A parabolic quantum dot with Rashba coupling in a magnetic field

An electron in the continuum plane has H = ½π² + ½r² + 1.5(σ_xπ_y − σ_yπ_x) − 0.25σ_z, with π = p + 0.75(−y, x) for a field B = 1.5, Pauli matrices σ and ħ = m = e = 1. Enclose E, the lowest level with J = L_z + σ_z/2 = −3/2.

Bounds, including intermediate ones, are rounded outwards (lower ones down, upper ones up). Relative gaps come from the printed numbers.

The Fock–Darwin frequencies are Ω = √(1 + 0.5625) = 1.25 and Ω ± B/2 = 2 and 0.5. With n₊ and n₋ circular quanta, L_z = n₊ − n₋ and the energy is 1.25 + 2n₊ + ½n₋ − 0.25σ_z. The coupling raises n₊ while turning ↑ to ↓, with the squared element (1.5·2)²(n₊ + 1)/1.25 = 7.2(n₊ + 1), and raises n₋ while turning ↓ to ↑, with 0.45(n₋ + 1). The sector is a chain with energies aᵢ and bonds bᵢ from i to i + 1:
i | n₊, n₋, spin | aᵢ | bᵢ²
0 | 0, 1, ↓ | 2 | 0.9
1 | 0, 2, ↑ | 2 | 7.2
2 | 1, 2, ↓ | 4.5 | 1.35
3 | 1, 3, ↑ | 4.5 | 14.4
4 | 2, 3, ↓ | 7 | 1.8
5 | 2, 4, ↑ | 7 | 21.6
6 | 3, 4, ↓ | 9.5 | 2.25
7 | 3, 5, ↑ | 9.5 | 28.8
8 | 4, 5, ↓ | 12 | 2.7
9 | 4, 6, ↑ | 12 | 36

Read as a gauge field, the coupling costs 2.25, and the diamagnetic inequality gives H ≥ 1 − 2.25 − 0.25 = −1.5. Completing a square on each mode instead leaves 1.25 − 0.25 − 3.6 for ↑ and 1.25 + 0.25 − 0.9 for ↓, so H ≥ −2.6.

Cutting the chain gives upper bounds. For lower bounds, Cauchy–Schwarz trades each bond b of the tail for shifts −w and −b²/w of its two sites. If the tail then stays above ε, there are at most as many levels below ε as negative pivots dᵢ = aᵢ − ε − bᵢ²/dᵢ₊₁.

Keep 4 sites, with w alternating between 2.9 and 0.42 from b₃ on. Site 4 becomes 7 − 0.42 − 14.4/2.9 ≥ 1.61, and site 5 becomes 7 − 2.9 − 1.8/0.42 ≥ −0.19. Every two sites these rise by 0.017 and 1.4. At ε = −0.22:
  d₃ = 4.72 − 2.9 ≈ 1.82
  d₂ = 4.72 − 1.35/1.82 ≈ 3.97824
  d₁ = 2.22 − 7.2/3.97824 ≈ 0.4102
  d₀ = 2.22 − 0.9/0.4102 ≈ 0.026
With no negative pivots, E ≥ −0.22. The plain cut at ε = −0.10 has
  d₃ = 4.6
  d₂ = 4.6 − 1.35/4.60 ≈ 4.30652
  d₁ = 2.1 − 7.2/4.30652 ≈ 0.42812
  d₀ = 2.1 − 0.9/0.42812 ≈ −0.0022
With one negative pivot, E ≤ −0.10.

Keep 8 sites, with w alternating between 2.9 and 0.3 from b₇ on. Site 8 becomes 12 − 0.3 − 28.8/2.9 ≥ 1.768965, and site 9 becomes 12 − 2.9 − 2.7/0.3 ≥ 0.100000. Every two sites these rise by 0.017 and 1.0. At ε = −0.160434:
  d₇ = 9.660434 − 2.9 ≈ 6.76043
  d₆ = 9.660434 − 2.25/6.76043 ≈ 9.327615
  d₅ = 7.160434 − 21.6/9.327615 ≈ 4.8447295
  d₄ = 7.160434 − 1.8/4.8447295 ≈ 6.78889623
  d₃ = 4.660434 − 14.4/6.78889623 ≈ 2.53932336
  d₂ = 4.660434 − 1.35/2.53932336 ≈ 4.12879631
  d₁ = 2.160434 − 7.2/4.12879631 ≈ 0.41658435
  d₀ = 2.160434 − 0.9/0.41658435 ≈ 0.0000072
With no negative pivots, E ≥ −0.160434. The plain cut at ε = −0.160403 has
  d₇ = 9.660403
  d₆ = 9.660403 − 2.25/9.660403 ≈ 9.42749346
  d₅ = 7.160403 − 21.6/9.42749346 ≈ 4.86923196
  d₄ = 7.160403 − 1.8/4.86923196 ≈ 6.79073484
  d₃ = 4.660403 − 14.4/6.79073484 ≈ 2.53986666
  d₂ = 4.660403 − 1.35/2.53986666 ≈ 4.12887903
  d₁ = 2.160403 − 7.2/4.12887903 ≈ 0.41658829
  d₀ = 2.160403 − 0.9/0.41658829 ≈ −0.0000034
With one negative pivot, E ≤ −0.160403.

In exact arithmetic, with gaps relative to the oscillator energy 1.25:
sites | first w | lower | upper | relative gap | seconds
1 | 3.2 | −1.3 | 2.1 | 2.7 | 0.03
2 | 2.9 | −1.2 | 1.1 | 1.8 | 0.04
3 | 0.76 | −0.23 | −0.03 | 0.16 | 0.04
4 | 2.9 | −0.22 | −0.10 | 0.096 | 0.04
5 | 0.43 | −0.1614 | −0.1550 | 0.0051 | 0.05
6 | 2.9 | −0.1613 | −0.1585 | 0.0022 | 0.04
8 | 2.9 | −0.160434 | −0.160403 | 2.5e-5 | 0.04
10 | 2.9 | −0.16042662 | −0.16042643 | 1.5e-7 | 0.05
12 | 2.9 | −0.16042658312 | −0.16042658241 | 5.7e-10 | 0.04

The eigenstate's weights on sites 0 to 7 are about 0.1112, 0.5767, 0.2436, 0.0510, 0.0159, 0.0012, 3.0e-4 and 1.3e-5 (uncertified). They give ⟨σ_z⟩ ≈ 0.258.

The lowest level at six values of J:
J | without the coupling | lower | upper
3/2 | 3 | 0.19133 | 0.19134
1/2 | 1 | −0.77423 | −0.77422
−1/2 | 1.5 | −0.48382 | −0.48381
−3/2 | 2 | −0.16043 | −0.16042
−5/2 | 2.5 | 0.18393 | 0.18394
−7/2 | 3 | 0.54315 | 0.54316
Of these, J = 1/2 is the lowest.